A two-dimensional donor in a half disc: hypervirial bounds

In effective atomic units, H = −½∇² − 1/r acts in the 2D continuum region r < 6, 0 < φ < π, with ψ = 0 at r = 6 and ψ = 0 on the flat part of the boundary. Use moments of the density to locate E, the lowest level with the angular factor sin φ, and its force on the wall at r = R = 6, meaning −∂E/∂R at fixed potential. Levels are counted within that sector.

Bounds, including intermediate ones, are rounded outwards (lower ones down, upper ones up), and the e at which the search starts is rounded down. Gaps come from the printed numbers.

With r = 6x and e = 72E, u = √r × (radial function) obeys −u″ + Qu = eu, where Q = (3/4)/x² − 12/x. Let ∫u² dx = 1 and w = u′(1)². For g(0) = 0, the commutator with g∂ + ∂g gives ⟨Dg⟩ = g(1)w, where Dg = ½g‴ + 2(e − Q)g′ − Q′g. So
  g = x: w = 2e + 12⟨1/x⟩
  g = x²: w = 4e⟨x⟩ − (3/2)⟨1/x⟩ + 36
  g = x³: w = 6e⟨x²⟩ + 60⟨x⟩
  g = x⁴: w = 8e⟨x³⟩ + (15/2)⟨x⟩ + 84⟨x²⟩
  g = x⁵: w = 10e⟨x⁴⟩ + 24⟨x²⟩ + 108⟨x³⟩
  g = x⁶: w = 12e⟨x⁵⟩ + (105/2)⟨x³⟩ + 132⟨x⁴⟩
  g = x⁷: w = 14e⟨x⁶⟩ + 96⟨x⁴⟩ + 156⟨x⁵⟩
  g = x⁸: w = 16e⟨x⁷⟩ + (315/2)⟨x⁵⟩ + 180⟨x⁶⟩
If Dg > 0 inside and g(1) ≤ 0, the two sides have opposite signs, so no level has that e. Dg is linear in e, so checking two energies excludes all between. The windows below are placed knowing the levels, from local-energy bounds.

Removing the wall at r = 6 lowers every level, to the Coulomb level n = 1 + 1/2 = 3/2, so E ≥ −1²/(2·1.5²) ≥ −0.2223. The search therefore starts at e = −17.

g = 10x + 79x² − 1185x³ + 4459x⁴ − 8302x⁵ + 8579x⁶ − 4734x⁷ + 1094x⁸ has g(1) = 0 and
  x·Dg = e(20x + 316x² − 7110x³ + 35672x⁴ − 83020x⁵ + 102948x⁶ − 66276x⁷ + 17504x⁸) + 3/2 + 2844x − (75315/2)x² + 175308x³ − (892437/2)x⁴ + 677964x⁵ − 566199x⁶ + 196920x⁷.
At e = −17 that is 3/2 + 2504x − (86059/2)x² + 296178x³ − (2105285/2)x⁴ + 2089304x⁵ − 2316315x⁶ + 1323612x⁷ − 297568x⁸, which stays above 0.63 on 0 < x < 1, coming closest near x = 0.75.
At e = −16.5 that is 3/2 + 2514x − (85743/2)x² + 292623x³ − (2069613/2)x⁴ + 2047794x⁵ − 2264841x⁶ + 1290474x⁷ − 288816x⁸, which stays above 0.35 on 0 < x < 1, coming closest near x = 0.45.
This excludes −17 ≤ e ≤ −16.5.

g = 4x − 128x² + 748x³ − 1741x⁴ + 1970x⁵ − 1095x⁶ + 242x⁷ has g(1) = 0 and
  x·Dg = e(8x − 512x² + 4488x³ − 13928x⁴ + 19700x⁵ − 13140x⁶ + 3388x⁷) + 240 − 4608x + (63645/2)x² − 98964x³ + (310545/2)x⁴ − 121308x⁵ + 37752x⁶.
At e = −7 that is 240 − 4664x + (70813/2)x² − 130380x³ + (505537/2)x⁴ − 259208x⁵ + 129732x⁶ − 23716x⁷, which stays above 0.5 on 0 < x < 1, coming closest near x = 0.47.
At e = −1 that is 240 − 4616x + (64669/2)x² − 103452x³ + (338401/2)x⁴ − 141008x⁵ + 50892x⁶ − 3388x⁷, which stays above 1.3 on 0 < x < 1, coming closest near x = 0.14.
This excludes −7 ≤ e ≤ −1.

Local-energy bounds show that the lowest level is the only one between e = −16.5 and −7, with the next Δ ≈ 30.7 higher. For each degree of g, linear programs extend chains of excluded windows inwards from those two values until the steps become small, each aimed part of the way to the known level and checked exactly. On what is left, any g with g(1) = 1 puts w between the extremes of Dg.
degree | new windows | e ≥ | e ≤ | gap/Δ | w ≥ | w ≤ | seconds
4 | 0 | −16.5 | −7.0 | 0.31 | 0 | 19 | 0.07
6 | 0 | −16.5 | −7.0 | 0.31 | 5 | 18 | 0.09
8 | 8 | −16.5 | −13.2 | 0.11 | 5.5 | 8.6 | 0.2
10 | 14 | −15.23 | −14.38 | 0.028 | 6.56 | 7.39 | 0.4
12 | 16 | −14.91 | −14.57 | 0.011 | 6.86 | 7.20 | 0.6
14 | 8 | −14.85 | −14.60 | 0.0081 | 6.92 | 7.16 | 0.5
16 | 8 | −14.76 | −14.64 | 0.0039 | 7.01 | 7.12 | 0.6
The best of these give −0.2050 ≤ E ≤ −0.2033, and the force w/(2R³) = w/432 lies between 0.01622 and 0.01649.

The eigenfunction has e ≈ −14.674, ⟨1/x⟩ ≈ 3.0368, ⟨x⟩ ≈ 0.41488 and ⟨x²⟩ ≈ 0.20216 (uncertified), so the first relation reads w ≈ −29.348 + 36.442 ≈ 7.09.